A moment hierarchy for Fe₁₂ as a hexagonal antiprism

All 12 sites are Fe³⁺ (s = 5/2). H = Σ J Sᵢ·Sⱼ over 24 bonds (model values, cm⁻¹):
J = 10 on the path 1–2–…–12, 1–6, 1–7, 1–8, 2–8, 2–9, 3–9, 3–10, 4–10, 4–11, 5–11, 5–12, 6–12, 7–12
It has 2.2×10⁹ states and 24 site symmetries. Enclose its ground-state energy E₀.

Bounds, including those in the coupled state's steps, are rounded outwards (lower ones down, upper ones up). Gaps and percentages come from the printed bounds.

Luttinger–Tisza. The matrix J has det(x − J) = x³(x + 20)⁴(x − 40)(x² − 20x − 200)². Its lowest eigenvalue is −20 (4-fold), so J + μ ⪰ 0 for μ = 20. Then H + ½Σ μSᵢ² is a sum of squares, and E₀ ≥ −½Σ μ s(s+1) = −½(12×20×8.75) ≥ −1050.00. With s² instead, unentangled states have ⟨H⟩ ≥ −750.00.

Or split H into solvable pieces and their symmetry images, and add up the minima. S(A) sums the spins on the sites A:
  2.5 S₁·S(2,6) ≥ −2.5×(5/2)×(5 + 1) = −37.5 [12 images]
  2.5 S(1,2,8)² ≥ 2.5×(1/2)×(3/2) = 1.875 [12 images]
Pairs in several pieces get their full J: 5 + 2×2.5 = 10 on 1–2; 2×5 = 10 on 1–7 (and pairs equivalent by symmetry). Subtract the squares' s(s+1) terms, 90×8.75 = 787.5. So E₀ ≥ −12×37.5 + 12×1.875 − 787.5 = −1215.

From above, couple spins of sizes a and b to c (a ⊗ b → c), step by step. In a coupled state Sᵢ acts as gᵢS(A) (projection theorem), with g = 1 at first. Joining A to B adds the energy K times the product S(A)·S(B), where K = Σ J gᵢgⱼ over the bonds between them:
  Align S(1,8,12) to 15/2: g = 1/3, inner bonds 10×6.25 = 62.5.
  Align S(4,9,11) to 15/2: g = 1/3, inner bonds 10×6.25 = 62.5.
  S(4,9,11) with S₁₀, 15/2 ⊗ 5/2 → 5: product (30 − 63.75 − 8.75)/2 = −21.25, K = 3×10×(1/3) = 10, energy −212.5; g scales by (63.75 − 21.25)/30 = 17/12 and −5/12.
  S(4,9,10,11) with S₆, 5 ⊗ 5/2 → 15/2: product (63.75 − 30 − 8.75)/2 = 12.5, K = 0, energy 0; g scales by (30 + 12.5)/63.75 = 2/3 and 1/3.
  S(1,8,12) with S₇, 15/2 ⊗ 5/2 → 5: product (30 − 63.75 − 8.75)/2 = −21.25, K = 3×10×(1/3) = 10, energy −212.5; g scales by (63.75 − 21.25)/30 = 17/12 and −5/12.
  S(1,7,8,12) with S₃, 5 ⊗ 5/2 → 15/2: product (63.75 − 30 − 8.75)/2 = 12.5, K = 0, energy 0; g scales by (30 + 12.5)/63.75 = 2/3 and 1/3.
  S(1,3,7,8,12) with S₂, 15/2 ⊗ 5/2 → 5: product (30 − 63.75 − 8.75)/2 = −21.25, K = 2×10×(17/54) + 10×(1/3) = 260/27, energy −5525/27; g scales by (63.75 − 21.25)/30 = 17/12 and −5/12.
  S(1,2,3,7,8,12) with S₅, 5 ⊗ 5/2 → 15/2: product (63.75 − 30 − 8.75)/2 = 12.5, K = 10×(289/648) = 1445/324, energy 36125/648; g scales by (30 + 12.5)/63.75 = 2/3 and 1/3.
  S(1,2,3,5,7,8,12) with S(4,6,9,10,11), 15/2 ⊗ 15/2 → 0: product (0 − 63.75 − 63.75)/2 = −63.75, K > 6.4228, energy < −409.45.
So E₀ ≤ 2×62.5 − 2×212.5 − 5525/27 + 36125/648 − 409.45 < −858.33, with S = 0.

Matrix-product states of spin 0 keeping 10, 30, 100 and 300 multiplets (18 s) certify E₀ ≤ −884.59, −897.91, −901.45 and −902.27. From below, minimize ⟨H⟩ over moments that obey ⟨O†O⟩ ≥ 0 for O in a growing span of operators, and two commutator conditions that any ground state meets. Quadratics are Sᵢ·Sⱼ, Sᵢ×Sⱼ and the symmetric traceless tensors SᵢᵃSⱼᵇ (also with i = j). Gaps are relative to the best trial energy, −902.27:
  the identity and the 12 spins, which is Luttinger–Tisza with the best μ (6 moments, <0.1 s): E₀ ≥ −1050.00, gap 16%
  + quadratics on the 24 bonds (64 moments, <0.1 s): E₀ ≥ −926.04, gap 2.6%
  + quadratics on 48 pairs within distance 2 (121 moments, 0.1 s): E₀ ≥ −922.56, gap 2.2%
  + quadratics on all 66 pairs (126 moments, 0.2 s): E₀ ≥ −918.58, gap 1.8%
  + ⟨[H, Sᵢ·Sⱼ×Sₖ]⟩ = 0 (126 moments, 0.1 s): E₀ ≥ −918.16, gap 1.8%
  + ⟨[O†, [H, O]]⟩ ≥ 0 (126 moments, 0.6 s): E₀ ≥ −915.11, gap 1.4%
  + Sᵢ(Sⱼ·Sₖ) and Sᵢ·Sⱼ×Sₖ on connected sites (800 moments, 2 s): E₀ ≥ −907.14, gap 0.54%
So −75.595 ≤ E₀/12 ≤ −75.189. Entanglement gains at least −750 + 902.27 = 152.27 cm⁻¹, and the enclosure's width, 4.87, is 3.2% of that.

The quadratics gain 131.42 in reaching −918.58. That bound falls to −939.20 (16% of the gain lost) without Sᵢ·Sⱼ, falls to −1039.53 (92% of the gain lost) without Sᵢ×Sⱼ and falls to −918.81 (under 1% of the gain lost) without the tensors.

Uncertified mean ⟨Sᵢ·Sⱼ⟩ in the last relaxation (trial state in brackets):
  distance 1: −6.74 (−6.94) on 12 pairs like 1–2, −0.82 (−0.58) on 12 pairs like 1–7
  distance 2: 4.43 (5.02) on 12 pairs like 1–3, 1.30 (0.85) on 12 pairs like 1–9
  distance 3: −3.87 (−4.69) on 6 pairs like 1–4, −0.61 (−0.38) on 12 pairs like 1–10
The pieces' gap of 35% arises as the trial state's unrounded correlations give 2.5 S₁·S(2,6) ≈ −34.7 against −37.5 and 2.5 S(1,2,8)² ≈ 25 against 1.875.

With ⟨H⟩ at most the trial energy, quadratics and commutators certify that in any ground state ⟨Sᵢ·Sⱼ⟩, averaged over the 12 pairs like 1–7, is in [−2.92, −0.3], out of [−8.75, 6.25]. Likewise S(S+1) ≤ 5.5, so the total spin is at most 1.